How low can the lattice energy of rigid-ion NaYF₄ be, over all crystal structures?

Ions are modelled as classical hard spheres with central point charges: Na⁺ of radius 1 Å, Y³⁺ of radius 0.9 Å and F⁻ of radius 1.35 Å. Two ions that don't overlap have the energy Z_i Z_j/r, with r in Å, so the unit is e²/(4πε₀ Å), about 14.4 eV. The radii only define a model, which needn't reproduce a real compound. Bound E₀, the infimum of the Ewald energy per formula unit over all periodic arrangements with the composition NaYF₄, at any density and with any cell.

Bounds are rounded outwards (lower ones down, upper ones up), and the separate crystals' energies up. Gaps come from the printed bounds, as does the final percentage saved, which is rounded up.

Onsager spreads each charge over its ion's surface. By Newton's theorem no pair energy changes, and the total with the self-energies Z²/(2R) is a nonnegative field energy. So E₀ ≥ −(1/1 + 9/0.9 + 4/1.35)/2 ≈ −(1 + 10 + 2.963)/2 ≥ −6.99. Shells of like sign may overlap, since that only lowers their repulsion. So the cations' shells can grow by δ if the anions' shrink by δ. The best δ solves 1/(1 + δ)² + 9/(0.9 + δ)² = 4/(1.35 − δ)², and δ = 0.47 gives E₀ ≥ −(1/1.47 + 9/1.37 + 4/0.88)/2 ≈ −(0.6803 + 6.5693 + 4.5455)/2 ≥ −5.90.

The contact distances are Na–Na 2, Na–Y 1.9, Na–F 2.35, Y–Y 1.8, Y–F 2.25, F–F 2.7, and the radius ratios are 0.74 and 0.67. Each structure type (or its antitype) below has its free parameters tuned within a range and is shrunk until ions touch. Only the nearest shells are listed.
type | F around Na | F around Y | touching, to 0.5% | volume (Å³) | E, at most
zircon (c/a = 1.03) | 4 at 2.35, 8 at 4.23 | 4 at 2.25, 4 at 2.85 | Na–F, Y–F | 120 | −4.509
TlAlF₄ (c/a = 1.72) | 8 at 3.57, 8 at 4.48 | 6 at 2.25, 16 at 5.03 | Y–F | 157 | −4.489
The first is I4₁/amd (origin choice 1) with a = 7.756 and c/a = 1.031, Y at (0, 0, 0), Na at (0, 0, 1/2), F at (0, 0.213, 0.291). Separate crystals, NaF (CsCl type, −0.750) + YF₃ (ReO₃ type, −3.979), give −4.729, which is lower.
The zircon type lies 1.391 above the better smearing bound. No shells overlap in it, so all of that is field energy.

More generally, replace each pair energy by a smooth h_ij(r) that is no larger beyond contact. If the matrix of Fourier transforms ĥ_ij(k) is positive semidefinite, the sum of h over all pairs and self-pairs is a sum of squares over k, so E₀ ≥ −[h_NaNa(0) + h_YY(0) + 4h_FF(0)]/2. A semidefinite program takes h_ij as a Gaussian-smoothed pair energy plus a polynomial in r² times a Gaussian, and interval arithmetic verifies it. Its dual is the relaxed optimum, a set of neighbour shells (uncertified, and counted only above 0.02 neighbours) that no crystal need have. Gaps are relative to the best lattice energy found.
method | F touching Na | F touching Y | h_NaNa(0), h_YY(0), h_FF(0) | lower bound | gap | seconds (per Gaussian width)
ionic radii | – | – | 1.000, 10.000, 0.741 | −6.99 | 48% | –
shifted radii | – | – | 0.680, 6.569, 1.136 | −5.90 | 25% | –
degree 3 | 4.07 | 12 | 0.5312, 5.0742, 1.2295 | −5.262 | 11% | 0.5
degree 7 | 3.53 | 11 | 0.535, 5.091, 1.158 | −5.129 | 8.5% | 1.8
degree 15 | 3.54 | 10.9 | 0.536, 5.100, 1.151 | −5.120 | 8.3% | 3.9
degree 23 | 3.54 | 10.8 | 0.5359, 5.1010, 1.1503 | −5.120 | 8.3% | 7.5
So −5.120 ≤ E₀ ≤ −4.729.

nearest shells | relaxed optimum | zircon type
Na around Na | 4.81 at 6.34, 2.32 at 9.47 | 4 at 4.36, 8 at 6.79
Y around Na | 4.21 at 3.89, 4.56 at 6.23 | 2 at 4.00, 4 at 4.36
F around Na | 3.54 at 2.35, 5.86 at 4.01 | 4 at 2.35, 8 at 4.23
Y around Y | 12 at 3.79, 17.2 at 6.11 | 4 at 4.36, 8 at 6.79
F around Y | 10.8 at 2.25, 18.4 at 3.90 | 4 at 2.25, 4 at 2.85
F around F | 11 at 2.70, 15.5 at 4.16 | 1 at 2.72, 2 at 3.22
Without the hard cores between like charges, the bound falls to −5.292, and the optimum has F–F pairs at 2.34.

So forming NaYF₄ from the separate crystals above can save at most 8.3% of their lattice energy.